O(3) quantum rotors on the square lattice

Each site of the infinite square lattice has a unit vector n with 3 components, whose squared angular momentum L² has levels l(l + 1). A site has 4 neighbours.
H = ½ Σ L_i² − 0.2 Σ_⟨ij⟩ n_i·n_j.
Bound the ground-state energy per site, e.

Bounds are rounded outwards (lower ones down, upper ones up). Gaps come from the printed bounds.

Write the coupling as −0.4n·γn, where the matrix γ has 1/4 on bonds. Then −1 ≤ γ ≤ 1, and dropping L² gives e ≥ −0.4. Next give each bond the share |γ_ij| of its ends' kinetic energy. Its ground state is rotation invariant, and there it is |γ_ij| times the pendulum L² − 0.8 cos θ, with cos θ = n_i·n_j, which is tridiagonal on the zonal harmonics C_l, since cos θ C_l = ((l + 1)C_(l+1) + l C_(l−1))/(2l + 1). Its off-diagonal entries are negative, so putting any positive numbers in place of the C_l bounds it by the least ratio of a row's value to its C_l. Successive ratios C_l/C_(l−1) = 0.129, 0.057, 1, 1, … give at least −0.1034. The shares add up to ½ per site, so e ≥ −0.0517.

Completing a square gives L_i² ≥ div F_i − F_i² for any tangent field F_i. For a matrix B = b(γ), let F_i be the part of (Bn)_i tangent to the sphere, and s = n_i·(Bn)_i. Then L_i² ≥ 2(B_ii − s) + s² − (Bn)_i², and s² − 2s ≥ −1. What is left of H is a quadratic form in unit vectors, which its extreme eigenvalue bounds, so
e ≥ tr b − 1/2 − ½ max(b² + 0.8γ),
with the trace taken per site and the maximum over −1 ≤ γ ≤ 1. Closed walks give tr γ² = 4/4² = 1/4, tr γ⁴ = 36/4⁴ and tr γ⁶ = 400/4⁶, while tr γ = tr γ³ = tr γ⁵ = 0.
b = 1.114 − 0.359γ has tr b = 1.114 and b² + 0.8γ = 1.240996 + 0.000148γ + 0.128881γ² ≤ 1.3701, so e ≥ −0.0711.
b = 1.089 − 0.38γ − 0.085γ² has tr b = 1.06775 and b² + 0.8γ = 1.185921 − 0.02764γ − 0.04073γ² + 0.0646γ³ + 0.007225γ⁴ ≤ 1.1894, so e ≥ −0.0270.
b = 1.073 − 0.373γ − 0.078γ² − 0.029γ³ has tr b = 1.0535 and b² + 0.8γ = 1.151329 − 0.000458γ − 0.028259γ² − 0.004046γ³ + 0.027718γ⁴ + 0.004524γ⁵ + 0.000841γ⁶ ≤ 1.1517, so e ≥ −0.0224.
The spherical model's b = √(1.128 − 0.8γ) has tr b ≥ 1.04353 by Gauss quadrature, so e ≥ −0.0205.

From above, independent rotors with |ψ|² = exp(κ cos θ) have ⟨cos θ⟩ = m(κ) = coth κ − 1/κ and energy ¼κm − 0.4m². No κ that was tried goes below 0. Let h = 0.8γn. The Jastrow state |ψ|² = exp(½β Σ n·h) has, by parts, the energy (¼β − ½)⟨n·h⟩. Take β = 0.97. Given the neighbours, n·h has the mean |h|m(β|h|). As m(x)/x falls, |h| ≤ 0.8, and ⟨h²⟩ ≥ 0.16 by Griffiths' inequality, ⟨n·h⟩ ≥ 0.2m(0.776) ≥ 0.04976, and e ≤ −0.0128.

The table collects the lower bounds, by the degree of b. Gaps to −0.0128 are relative to the best trial state's |e|, 0.0128.
method | e ≥ | gap | seconds
single bonds | −0.0517 | 304% | –
degree 1 | −0.0711 | 455% | 0.005
degree 2 | −0.0270 | 111% | 0.006
degree 3 | −0.0224 | 75% | 0.006
degree 5 | −0.0207 | 62% | 0.01
degree 8 | −0.0205 | 60% | 0.02
square root | −0.0205 | 60% | 0.1
So −0.0205 ≤ e ≤ −0.0128. Second-order perturbation theory gives −(2 × 0.04)/6 ≈ −0.0133, which isn't excluded. Spin waves give −0.4 + 0.857 ≈ 0.46, above a trial state.
The structure factor S(k) averages to n² = 1 over the zone. For k ≠ 0, reflection positivity caps each component's susceptibility at 1/ε, with ε = 0.8(1 − γ(k)), and its double commutator with H is 2/3. So S(k) ≤ ½√(6/ε), whose average is at most ½√6 × 1.44. That is 1.77, which doesn't prove long-range order.

With the coupling scaled, and the better lower bound's gap relative to the size of the upper bound:
factor | e ≥ (bonds) | e ≥ (square root) | e ≤ | state | gap
1/8 | −0.000836 | −0.000314 | −0.000208 | Jastrow | 51%
1/4 | −0.00333 | −0.00126 | −0.00083 | Jastrow | 52%
1/2 | −0.01323 | −0.00503 | −0.00329 | Jastrow | 53%
2 | −0.190 | −0.089 | −0.046 | Jastrow | 93%
4 | −0.607 | −0.387 | −0.221 | product | 75%
16 | −4.130 | −3.473 | −3.207 | product | 8.3%